A two-dimensional donor with Rashba and Dresselhaus couplings, in a Zeeman field

In effective atomic units, H = ½p² + 2.5σ_xp_y − ½σ_yp_x − σ_z − 1/r, with Pauli matrices σ. The Rashba and Dresselhaus constants are 1.5 and 1, with x along [110]. Enclose E, the lowest level with J_z = L_z + σ_z/2 ≡ 1/2 mod 2, in the 2D continuum.

Bounds, including intermediate ones, are rounded outwards (lower ones down, upper ones up). Gaps and percentages come from the printed numbers.

Without the attraction, H₀ has the lowest band ½p² − √((2.5p_y)² + (½p_x)² + 1²). At its minimum the spin makes an angle with the field whose cosine is 0.16, and the energy is E₀ = −2.5²/2 − 1²/12.5 = −3.205.

Absorbing the coupling into a matrix gauge field costs at most (0.25 + 6.25)/2, so the diamagnetic inequality gives E ≥ −2 − 3.25 − 1 = −6.25. Giving 0.22p² to the attraction puts its lowest level in this sector, n = 1/2, at −2/0.44. Then the band of H₀ − 0.22p² starts at −2.5²/1.12 − 0.56·1²/12.5 ≥ −5.626. Together, E ≥ −10.172. From above, the trial function e^(−λr) with n, m, spin = 1/2, 0, ↑ has ⟨H⟩ = 0.5λ² − 2λ − 1, and λ = 2 gives E ≤ −3.

To prove E ≥ ε, show that H − ε has no negative eigenvalue. For a share t of the kinetic energy, write H − ε = [t(p² + λ²)/2 − 1/r] + W. The bracket is diagonal in the Sturmians, which are Coulomb functions with the common exponent λ and ⟨1/r⟩ = 1. Its entries are tλn − 1, with n = radial nodes + |m| + ½, so only the first few are negative. If W ≥ 0, then W ≥ WP(PWP)⁻¹PW for any projector P (Aronszajn), and with P on a few Sturmians that leaves a finite matrix. For one function φ, with w = ⟨s, Wφ⟩ on each Sturmian s, the determinant changes sign, so that one negative eigenvalue is lifted, if ⟨φ, Wφ⟩ + Σw²/(tλn − 1) < 0. Sturmians left out of a table have w = 0.

Take t = 0.34, λ = 3.5 and ε = −7.1. Then the band of H₀ − 0.17p² starts at −2.5²/1.32 − 0.66·1²/12.5 ≥ −4.78765. That is at least ε + tλ²/2 = −5.0175, so W ≥ 0. For the single Sturmian φ with n, m, spin = 1/2, 0, ↑,
  Wφ = [1.155/r + 0.975 + 2.5σ_xp_y − ½σ_yp_x − σ_z]φ.
The table has each operator's element between s and φ at λ = 1. By scaling, w is their sum with the weights 0.975/3.5 ≈ 0.278571, 2.5, −0.5 and −1/3.5 ≈ −0.285714, plus 1.155 for s = φ.
s (n, m, spin) | overlap | σ_xp_y | σ_yp_x | σ_z | w | tλn − 1 | w²/(tλn − 1)
1/2, 0, ↑ | 1/2 | 0 | 0 | 1/2 | 1.1514 | −0.405 | −3.2734
3/2, 0, ↑ | −1/2 | 0 | 0 | −1/2 | 0.0035715 | 0.785 | 1.62e-5
3/2, 1, ↓ | 0 | √2/4 | −√2/4 | 0 | 1.0607 | 0.785 | 1.4332
3/2, −1, ↓ | 0 | −√2/4 | −√2/4 | 0 | −0.70711 | 0.785 | 0.63695
The last column and ⟨φ, Wφ⟩ = 1.1514 add up to −0.052 < 0. That lifts the bracket's only negative entry, so E ≥ −7.1.

A mixture φ = Σ c·s does better, at t = 0.3, λ = 3 and ε = −5.95. Then the band of H₀ − 0.15p² starts at −2.5²/1.4 − 0.7·1²/12.5 ≥ −4.52029. That covers ε + tλ²/2 = −4.6. With ⟨X⟩ for ⟨s, Xφ⟩ at λ = 3,
  w = ⟨s, Wφ⟩ = 2.1·n·c + 1.45⟨1⟩ + 2.5⟨σ_xp_y⟩ − 0.5⟨σ_yp_x⟩ − ⟨σ_z⟩.
s (n, m, spin) | c | ⟨1⟩ | ⟨σ_xp_y⟩ | ⟨σ_yp_x⟩ | ⟨σ_z⟩ | w | tλn − 1 | w²/(tλn − 1)
1/2, 0, ↑ | 15 | 2.5000 | −1.7678 | 0.35355 | 2.5000 | 12.279 | −0.55 | −274.13
3/2, 0, ↑ | 0 | −2.5000 | 0 | 0 | −2.5000 | −1.1250 | 0.35 | 3.6161
3/2, 1, ↓ | −3 | −1.5000 | 5.3033 | −5.3033 | 1.5000 | 2.7849 | 0.35 | 22.159
3/2, −1, ↓ | 2 | 1.0000 | −5.3033 | −5.3033 | −1.0000 | −1.8566 | 0.35 | 9.8485
5/2, 0, ↑ | 0 | 0 | 1.76777 | −0.353553 | 0 | 4.5962 | 1.25 | 16.900
5/2, 1, ↓ | 0 | 0.86603 | 0 | 0 | −0.86603 | 2.1218 | 1.25 | 3.6016
5/2, −1, ↓ | 0 | −0.57735 | 0 | 0 | 0.57735 | −1.4145 | 1.25 | 1.60
5/2, 2, ↑ | 0 | 0 | −2.5981 | −2.5981 | 0 | −5.1962 | 1.25 | 21.600
5/2, −2, ↑ | 0 | 0 | −1.73205 | 1.73205 | 0 | −5.1962 | 1.25 | 21.600
Here Σ cw = 172.1 and the last column sums to −173.2. Their total is negative, so E ≥ −5.95.

Now P takes all Sturmians with n ≤ N. The upper bound is Rayleigh–Ritz's in the same shells, with its own λ, and both are checked in interval arithmetic.
N | functions | λ | t | lower | upper | gap/binding | seconds, given λ
1/2 | 1 | 4 | 0.3 | −7.0 | −3.0 | 1.7 | 0.009
3/2 | 4 | 3.5 | 0.26 | −5.89 | −4.85 | 0.45 | 0.009
5/2 | 9 | 3.5 | 0.237 | −5.63 | −5.32 | 0.14 | 0.01
9/2 | 25 | 3.5 | 0.227 | −5.5031 | −5.484 | 0.0083 | 0.01
13/2 | 49 | 3.5 | 0.227 | −5.49573 | −5.49466 | 4.7e-4 | 0.02
19/2 | 100 | 3.5 | 0.227 | −5.4953193 | −5.4953069 | 5.4e-6 | 0.03
27/2 | 196 | 3.5 | 0.22 | −5.495314815 | −5.495314779 | 1.6e-8 | 0.06
The binding energy obeys 2.290314779 ≤ E₀ − E ≤ 2.290314815, and relative gaps use its lower end. The earlier lower bounds fall short of the best upper one by 33% (diamagnetic inequality), 204% (shared kinetic energy), 70% (one-function projection) and 20% (mixture).

Perturbation theory from −2 adds −1 at first order, and −3.25 (|m| = 1) at second order. Its total, −6.250, is below the best lower bound by 33% of the binding energy.

Keeping only the lowest angular momenta, at N = 13/2 and the same λ, with t searched afresh:
max abs(m) | its weight in ψ at N = 27/2 (uncertified) | lower | upper
0 | 0.6230 | −6.9 | −2.9
1 | 0.2729 | −5.84 | −4.99
2 | 0.0829 | −5.60 | −5.38
3 | 0.0159 | −5.516 | −5.470
4 | 0.0043 | −5.5004 | −5.4895

The best Ritz function's moments (uncertified), with the first trial's in brackets, are ⟨1/r⟩ ≈ 4.45 (4.00), ⟨r⟩ ≈ 0.444 (0.500), ⟨σ_xp_y⟩ ≈ −2.25 (0), ⟨σ_yp_x⟩ ≈ 0.149 (0) and ⟨σ_z⟩ ≈ 0.421 (1.00).

Varying a factor on the coupling:
factor | E₀ | binding at least | at most
0.3 | −1 | 2.1794 | 2.1795
0.7 | −2657/1568 | 2.4148 | 2.4149
1 | −3.205 | 2.2903 | 2.2904
1.4 | −2417/392 | 2.1712 | 2.1713
So the binding energy isn't monotonic in it.

The sector's lowest level of H + gσ_z is concave in g, and its slope is the mean ⟨σ_z⟩. So the chords between lower bounds at ±g and E ≤ −5.495314779 enclose that mean.
g | lower at g | lower at −g | mean ≥ | ≤
0.3 | −5.376452839 | −5.628701666 | 0.396 | 0.445
0.03 | −5.482762181 | −5.508012762 | 0.4184 | 0.4233
0.003 | −5.494053000 | −5.496578084 | 0.42059 | 0.42111